The saturation field of a Heisenberg magnet on a graph of six sites and ten bonds

Site i has spin sᵢ and spin vector Sᵢ (ħ = 1). When −BΣᵢ Sᵢᶻ is added, the fully polarized state is a ground state exactly when B ≥ B*. Enclose B* for
  (a) H = S₁·S₂ + S₁·S₃ + S₂·S₃ + S₂·S₄ + S₂·S₅ + S₃·S₄ + S₃·S₅ + S₃·S₆ + S₄·S₆ + S₅·S₆, with all spins 1/2
  (b) H = S₁·S₂ + S₁·S₃ + S₂·S₃ + S₂·S₄ + S₂·S₅ + S₃·S₄ + S₃·S₅ + S₃·S₆ + S₄·S₆ + S₅·S₆, with spin 1/2 on sites 1, 3, 4 and 5; 3/2 on sites 2 and 6
  (c) H = S₁·S₂ + S₁·S₃ + S₂·S₃ + S₂·S₄ + S₂·S₅ + S₃·S₄ + S₃·S₅ + S₃·S₆ + S₄·S₆ + S₅·S₆, with all spins 3/2
  (d) H = S₁·S₂ + S₁·S₃ + S₂·S₃ + S₂·S₄ + S₂·S₅ + S₃·S₄ + S₃·S₅ + S₃·S₆ + S₄·S₆ + S₅·S₆, with spin 3/2 on sites 1, 4 and 5; 2 on sites 2, 3 and 6

Bounds are rounded outwards (lower ones down, upper ones up). Percentages come from the rounded numbers as printed.

(a) Put nᵢ = sᵢ − Sᵢᶻ ≥ 0 and let J be the couplings. Counted from the polarized state, the energy is Σ Jnᵢnⱼ + Σ (B − Σⱼ Jsⱼ)nᵢ plus the transverse exchange. With |A|² = A†A, that exchange is the cross part of W/2, where
  W = (1/4)|4S₁⁺ + S₂⁺ + S₃⁺|² + (1/3)|S₂⁺ + S₃⁺ + 3S₄⁺ + S₆⁺|² + (1/3)|S₂⁺ + S₃⁺ + 3S₅⁺ + S₆⁺|² + (1/12)|S₂⁺ + S₃⁺ + 4S₆⁺|² + |S₂⁺ − S₆⁺|².
The rest of W is Σ κᵢSᵢ⁻Sᵢ⁺, and Sᵢ⁻Sᵢ⁺ = nᵢ(2sᵢ + 1 − nᵢ) ≤ 2sᵢnᵢ. Both W and Σ Jnᵢnⱼ are nonnegative and can be dropped. So no number of flips lowers the energy once B ≥ Σⱼ Jsⱼ + κᵢsᵢ at every site:
site | Σⱼ Jsⱼ | κᵢ | field
1 | 1 | 4 | 3
2 | 2 | 1/4 + 1/3 + 1/3 + 1/12 + 1 = 2 | 3
3 | 5/2 | 1/4 + 1/3 + 1/3 + 1/12 = 1 | 3
4 | 3/2 | 3 | 3
5 | 3/2 | 3 | 3
6 | 3/2 | 1/3 + 1/3 + 4/3 + 1 = 3 | 3
So B* ≤ 3.

One magnon, made by Σ uᵢSᵢ⁻, lowers the energy if B < Σ Jsᵢsⱼ(uᵢ − uⱼ)²/Σ sᵢuᵢ². With u = (−1, −1, 5, −1, −1, −1),
  B* ≥ [(5/4)·6²]/[(5/2)·1² + (1/2)·5²] = 3. The bounds meet, so B* = 3.

(b) Now
  W = (1/6)|6S₁⁺ + S₂⁺ + S₃⁺|² + (1/3)|S₂⁺ + S₃⁺ + 3S₄⁺ + S₆⁺|² + (1/18)|3S₂⁺ + 3S₃⁺ + 6S₅⁺ + 4S₆⁺|² + |S₂⁺ − S₆⁺|² + (1/9)|−3S₅⁺ + S₆⁺|².
It is enough that B reach these fields:
site | Σⱼ Jsⱼ | κᵢ | field
1 | 2 | 6 | 5
2 | 2 | 1/6 + 1/3 + 1/2 + 1 = 2 | 5
3 | 9/2 | 1/6 + 1/3 + 1/2 = 1 | 5
4 | 7/2 | 3 | 5
5 | 7/2 | 2 + 1 = 3 | 5
6 | 3/2 | 1/3 + 8/9 + 1 + 1/9 = 7/3 | 5
So B* ≤ 5.

With u = (−1, −1, 8, −1, −1, −1),
  B* ≥ [(9/4)·9²]/[(9/2)·1² + (1/2)·8²] = 729/146 ≥ 4.9931.

Hence 4.9931 ≤ B* ≤ 5, a gap of 0.14% of the lower bound. Numerically (uncertified) B* ≈ 5.00000, so the lower bound has all of the slack.

(c) Now
  W = (1/4)|4S₁⁺ + S₂⁺ + S₃⁺|² + (1/3)|S₂⁺ + S₃⁺ + 3S₄⁺ + S₆⁺|² + (1/3)|S₂⁺ + S₃⁺ + 3S₅⁺ + S₆⁺|² + (1/12)|S₂⁺ + S₃⁺ + 4S₆⁺|² + |S₂⁺ − S₆⁺|².
It is enough that B reach these fields:
site | Σⱼ Jsⱼ | κᵢ | field
1 | 3 | 4 | 9
2 | 6 | 1/4 + 1/3 + 1/3 + 1/12 + 1 = 2 | 9
3 | 15/2 | 1/4 + 1/3 + 1/3 + 1/12 = 1 | 9
4 | 9/2 | 3 | 9
5 | 9/2 | 3 | 9
6 | 9/2 | 1/3 + 1/3 + 4/3 + 1 = 3 | 9
So B* ≤ 9.

With u = (−1, −1, 5, −1, −1, −1),
  B* ≥ [(45/4)·6²]/[(15/2)·1² + (3/2)·5²] = 9. The bounds meet, so B* = 9.

(d) Now
  W = (1/39)|13S₁⁺ + 3S₂⁺ + 3S₃⁺|² + (1/3)|S₂⁺ + S₃⁺ + 3S₄⁺ + S₆⁺|² + (1/3)|S₂⁺ + S₃⁺ + 3S₅⁺ + S₆⁺|² + (1/156)|4S₂⁺ + 4S₃⁺ + 13S₆⁺|² + |S₂⁺ − S₆⁺|².
It is enough that B reach these fields:
site | Σⱼ Jsⱼ | κᵢ | field
1 | 4 | 13/3 | 21/2
2 | 13/2 | 3/13 + 1/3 + 1/3 + 4/39 + 1 = 2 | 21/2
3 | 17/2 | 3/13 + 1/3 + 1/3 + 4/39 = 1 | 21/2
4 | 6 | 3 | 21/2
5 | 6 | 3 | 21/2
6 | 5 | 1/3 + 1/3 + 13/12 + 1 = 11/4 | 21/2
So B* ≤ 21/2.

With u = (−1, −1, 4, −1, −1, −1),
  B* ≥ [17·5²]/[(17/2)·1² + 2·4²] = 850/81 ≥ 10.4938.

Hence 10.4938 ≤ B* ≤ 10.5, a gap of 0.059% of the lower bound. Numerically B* ≈ 10.50000, so the lower bound has all of the slack.